Delsarte–Yudin bounds for 33 particles on the sphere S² with the flat-topped repulsion exp(−(r/1.5)⁸)

N = 33 classical particles lie on the unit sphere in ℝ³, and r is the chord between two. The energy E sums exp(−(r/1.5)⁸) over all 528 pairs, and E₀ is its minimum. Particles may coincide.

Bounds are rounded outwards (lower ones down, upper ones up). Gaps and the slack on the trial come from the printed bounds, and shares of the slack are rounded so that they add up.

Write exp(−(r/1.5)⁸) as f(t), with t = x·y = 1 − r²/2. The zonal polynomials of S² are P₁ = t, P₂ = (3t² − 1)/2, P₃ = (5t³ − 3t)/2, P₄ = (35t⁴ − 30t² + 3)/8, P₅ = (63t⁵ − 70t³ + 15t)/8, … By the addition theorem, each structure factor S_k = 1 + (2/33) Σ_pairs P_k(t) is a sum of squares. For h = Σ c_k P_k,
E = 544.5 c₀ − 16.5 h(1) + Σ_pairs (f − h) + 16.5 Σ_(k≥1) c_k S_k,
so E₀ ≥ 544.5 c₀ − 16.5 h(1) if h ≤ f and c₁, c₂, … ≥ 0. Numerically f = 0.510 + 0.688 P₁ − 0.0211 P₂ − 0.262 P₃ + 0.0204 P₄ + 0.0960 P₅ − 0.0145 P₆ + … The negative P₂ term rules out h = f.

Linear programs find h, and interval arithmetic proves h ≤ f. The dual optimum (uncertified) gives a particle w partners at each contact point t, and its first negative S_k shows the least degree worth trying next.
degree | t (w) with w ≥ 0.01 | f(t) | lower bound | next S_k ≤ −0.002 (k ≤ 30) | seconds
1 | −0.391 (23.7), 1 (8.3) | 0.097, 1 | 174.36 | – | 0.01

The best of 300 descents puts the particles on 4 sites, to within r = 0.02: 1 site holding 9 and 3 sites holding 8. Pairs of sites lie at t = −0.345 (×3), −0.322 (×3). Its S_k start 0.016, 0.049, 18, 8.5, 0.057, 13. Its verified energy gives 174.36 ≤ E₀ ≤ 176.62. Random positions average 269.20, so the correlation energy (the amount that the upper bound saves) is 92.58. Relative to the correlation energy, the gap is 2.4% at degree 1.

A short certificate is exactly
h = 0.3503 + 0.649 P₁,
with h ≤ f proved on 9 subintervals. It has h(1) = 0.9993 against f(1) = 1, so E₀ ≥ 174.24. Its slack on the trial is 2.38. From unrounded values, S₁ supplies 7.3% of that. The table shares out the rest, assigning the trial's pairs to the nearest local minimum of f − h.
t | P₁ | f | h | pairs | share of slack
−0.391 | −0.391 | 0.0966 | 0.0965 | 408 | 89.1%
1 | 1 | 1.0000 | 0.9993 | 120 | 3.6%

The same h gives E₀ ≥ 0.17515N² − 0.49965N for every N.
N | lower | trial's sites × occupancy | upper
31 | 152.83 | 3×8 + 1×7 | 154.93
32 | 163.36 | 4×8 | 165.39
33 | 174.24 | 1×9 + 3×8 | 176.62
34 | 185.48 | 2×9 + 2×8 | 188.04
35 | 197.07 | 3×9 + 1×8 | 199.69

Must particles come close? If all pairs have r ≥ r₀, h ≤ f is only needed there, and degree 30 gives E ≥ 174.38 for r₀ = 0.02, E ≥ 174.47 for r₀ = 0.05 and E ≥ 176.63 for r₀ = 0.1. The last exceeds the upper bound, so every ground state has a pair with r < 0.1.